Which solvable potential comes closest to the field of a Gaussian charge?

In the continuum in three dimensions, H = −½∇² + V(r) in atomic units, with V(r) = −erf(0.02r)/r. With n radial nodes, bound the levels (n = 0, ℓ = 1), (n = 1, ℓ = 0), (n = 0, ℓ = 2) and (n = 2, ℓ = 0) by pointwise comparison with solvable potentials. Errors, in brackets, are relative to the binding energy.

Bounds are rounded outwards (lower ones down, upper ones up); bounds on U − W may have an extra margin. Errors and the gap come from the printed numbers.

Let U be V plus the centrifugal term. If U − W ≥ c everywhere, min–max puts each level above c plus W's level, and U − W ≤ c puts it below. Each c is proved in interval arithmetic, for rounded parameters. Only some of the forms tried are listed. On each side the last is the best, leaving aside any that barely improves on a simpler one. Errors are measured from the middle of the node count's interval.

For n = 0, ℓ = 1, U = −erf(0.02r)/r + 1/r², and a validated node count gives −0.016964 < E < −0.016963.
- The Coulomb form, W = ½[s(s − 1)/r² − b/r], has the level ½[−b²/(2n + 2s)²]. With s = 2 and b = 0.265: W = 1/r² − 0.1325/r and U − W ≥ −0.015712, tightest at r ≈ 30. Adding ½[−(0.265/4)²] ≈ −0.002195 gives E ≥ −0.01791 (5.6%).
- The Morse form, W = ½[α²b²(e^(−2α(r − s)) − 2e^(−α(r − s)))], has the level ½[−α²(b − n − ½)²] if b > n + ½, on the whole line, which only lowers it. With α = 0.039, s = 25.2 and b = 3.05: W = 0.00707455125[e^(−0.078(r − 25.2)) − 2e^(−0.039(r − 25.2))] and U − W ≥ −0.012214, tightest at r ≈ 18 and 40. Adding ½[−(0.039·2.55)²] ≈ −0.004945 gives E ≥ −0.01716 (1.2%).
- From below, the search found no gain from moving s away from 2 in the Coulomb form.
- Kratzer, with s = 6.23 and b = 2.24: W = 16.29145/r² − 1.12/r and U − W ≤ 0.00024, tightest at r ≈ 32 and 250. Adding ½[−(2.24/12.46)²] ≈ −0.01616 gives E ≤ −0.0159 (6.3%).
- The oscillator form, W = ½[s(s − 1)/r² + b²r²], has the level ½[b(4n + 2s + 1)]. With s = 2 and b = 0.00214: W = 1/r² + 0.0000022898r² and U − W ≤ −0.022169, tightest at r ≈ 34. Adding ½[0.00214·5] ≈ 0.005350 gives E ≤ −0.01681 (0.90%).
- The trigonometric Rosen–Morse form, W = ½[s(s − 1)α²/sin²(αr) − bα cot(αr)], has the level ½[−b²/(2n + 2s)² + α²(n + s)²] inside a wall at π/α. With α = 0.033, s = 2.73 and b = 0.3: W = 0.00257161905/sin²(0.033r) − 0.00495 cot(0.033r) and U − W ≤ −0.019379, tightest at r ≈ 21 and 45. Adding ½[0.09009² − (0.3/5.46)²] ≈ 0.002549 gives E ≤ −0.01683 (0.79%).
The gap is 1.9%. This is how far the two best curves lie from U:
r | 13 | 22 | 32 | 45 | 59
probability inside r | 2% | 16% | 48% | 85% | 98%
Morse, below | 0.000510 | 0.000038 | 0.000050 | 0.000026 | 0.000445
trigonometric Rosen–Morse, above | 0.000814 | 0.000006 | 0.000070 | 0.000001 | 0.000598

For n = 1, ℓ = 0, U = −erf(0.02r)/r, and a validated node count gives −0.0151158 < E < −0.0151157.
- Coulomb, with s = 1 and b = 0.266: W = −0.133/r and U − W ≥ −0.0157, tightest at r ≈ 30. Adding ½[−(0.266/4)²] ≈ −0.00221 gives E ≥ −0.0180 (19%).
- Morse, with α = 0.045, s = 8 and b = 3.17: W = 0.01017451125[e^(−0.09(r − 8)) − 2e^(−0.045(r − 8))] and U − W ≥ −0.01431, tightest at r ≈ 0 and 40. Adding ½[−(0.045·1.67)²] ≈ −0.00282 gives E ≥ −0.0172 (14%).
- The Pöschl–Teller form, W = ½[α²s(s − 1)/sinh²(αr) − α²b(b + 1) sech²(αr)], has the level ½[−α²(b − s − 2n)²] if b > s + 2n. With α = 0.014, s = 1 and b = 12.2: W = −0.01578192 sech²(0.014r) and U − W ≥ −0.0068432, tightest at r ≈ 41. Adding ½[−(0.014·9.2)²] ≈ −0.0082947 gives E ≥ −0.015138 (0.15%).
- Trigonometric Rosen–Morse, with α = 0.036, s = 1.66 and b = 0.199: W = 0.0007099488/sin²(0.036r) − 0.003582 cot(0.036r) and U − W ≤ −0.018393, tightest at r ≈ 11 and 54. Adding ½[0.09576² − (0.199/5.32)²] ≈ 0.003885 gives E ≤ −0.01450 (4.1%).
- Oscillator, with s = 1 and b = 0.002: W = 0.000002r² and U − W ≤ −0.021745, tightest at r ≈ 42. Adding ½[0.002·7] ≈ 0.007000 gives E ≤ −0.01474 (2.5%).
- Pöschl–Teller, with α = 0.011, s = 1 and b = 18.8: W = −0.02252052 sech²(0.011r) and U − W ≤ 0.000122, tightest at r ≈ 36. Adding ½[−(0.011·15.8)²] ≈ −0.015103 gives E ≤ −0.01498 (0.90%).

For n = 0, ℓ = 2, U = −erf(0.02r)/r + 3/r², and a validated node count gives −0.0149438 < E < −0.0149437.
- Pöschl–Teller, with α = 0.014, s = 3 and b = 12.2: W = 0.000588/sinh²(0.014r) − 0.01578192 sech²(0.014r) and U − W ≥ −0.0116124, tightest at r ≈ 45. Adding ½[−(0.014·9.2)²] ≈ −0.00829 gives E ≥ −0.0200 (34%).
- Coulomb, with s = 3 and b = 0.471: W = 3/r² − 0.2355/r and U − W ≥ −0.012686, tightest at r ≈ 38. Adding ½[−(0.471/6)²] ≈ −0.003081 gives E ≥ −0.01577 (5.5%).
- Morse, with α = 0.035, s = 33.9 and b = 3.4: W = 0.0070805[e^(−0.07(r − 33.9)) − 2e^(−0.035(r − 33.9))] and U − W ≥ −0.0098884, tightest at r ≈ 26 and 49. Adding ½[−(0.035·2.9)²] ≈ −0.0051511 gives E ≥ −0.015040 (0.64%).
- Kratzer, with s = 7.15 and b = 2.5: W = 21.98625/r² − 1.25/r and U − W ≤ 0.00087, tightest at r ≈ 37 and 150. Adding ½[−(2.5/14.3)²] ≈ −0.015282 gives E ≤ −0.01441 (3.6%).
- Oscillator, with s = 3 and b = 0.00201: W = 3/r² + 0.00000202005r² and U − W ≤ −0.02178, tightest at r ≈ 42. Adding ½[0.00201·7] ≈ 0.007035 gives E ≤ −0.01474 (1.4%).
- Trigonometric Rosen–Morse, with α = 0.025, s = 4.04 and b = 0.554: W = 0.003838/sin²(0.025r) − 0.006925 cot(0.025r) and U − W ≤ −0.0176137, tightest at r ≈ 28 and 51. Adding ½[0.101² − (0.554/8.08)²] ≈ 0.0027500 gives E ≤ −0.014863 (0.54%).

For n = 2, ℓ = 0, U = −erf(0.02r)/r, and a validated node count gives −0.0118547 < E < −0.0118546.
- Coulomb, with s = 1 and b = 0.471: W = −0.2355/r and U − W ≥ −0.01269, tightest at r ≈ 38. Adding ½[−(0.471/6)²] ≈ −0.00308 gives E ≥ −0.0158 (33%).
- Morse, with α = 0.034, s = 11.1 and b = 5.35: W = 0.016543805[e^(−0.068(r − 11.1)) − 2e^(−0.034(r − 11.1))] and U − W ≥ −0.00951, tightest at r ≈ 0 and 63. Adding ½[−(0.034·2.85)²] ≈ −0.004695 gives E ≥ −0.0143 (21%).
- Pöschl–Teller, with α = 0.014, s = 1 and b = 12.3: W = −0.01603182 sech²(0.014r) and U − W ≥ −0.0066817, tightest at r ≈ 56. Adding ½[−(0.014·7.3)²] ≈ −0.0052224 gives E ≥ −0.011905 (0.42%).
- Trigonometric Rosen–Morse, with α = 0.025, s = 2.12 and b = 0.381: W = 0.000742/sin²(0.025r) − 0.0047625 cot(0.025r) and U − W ≤ −0.01519, tightest at r ≈ 13 and 74. Adding ½[0.103² − (0.381/8.24)²] ≈ 0.004236 gives E ≤ −0.01095 (7.6%).
- Oscillator, with s = 1 and b = 0.00173: W = 0.00000149645r² and U − W ≤ −0.020528, tightest at r ≈ 56. Adding ½[0.00173·11] ≈ 0.009515 gives E ≤ −0.01101 (7.1%).
- Pöschl–Teller, with α = 0.01, s = 1 and b = 20.6: W = −0.022248 sech²(0.01r) and U − W ≤ 0.000672, tightest at r ≈ 56. Adding ½[−(0.01·15.6)²] ≈ −0.012168 gives E ≤ −0.01149 (3.1%).

By these comparisons, the step from (n = 0, ℓ = 1) up to (n = 1, ℓ = 0) is between 0.00169 and 0.00218, which proves their order.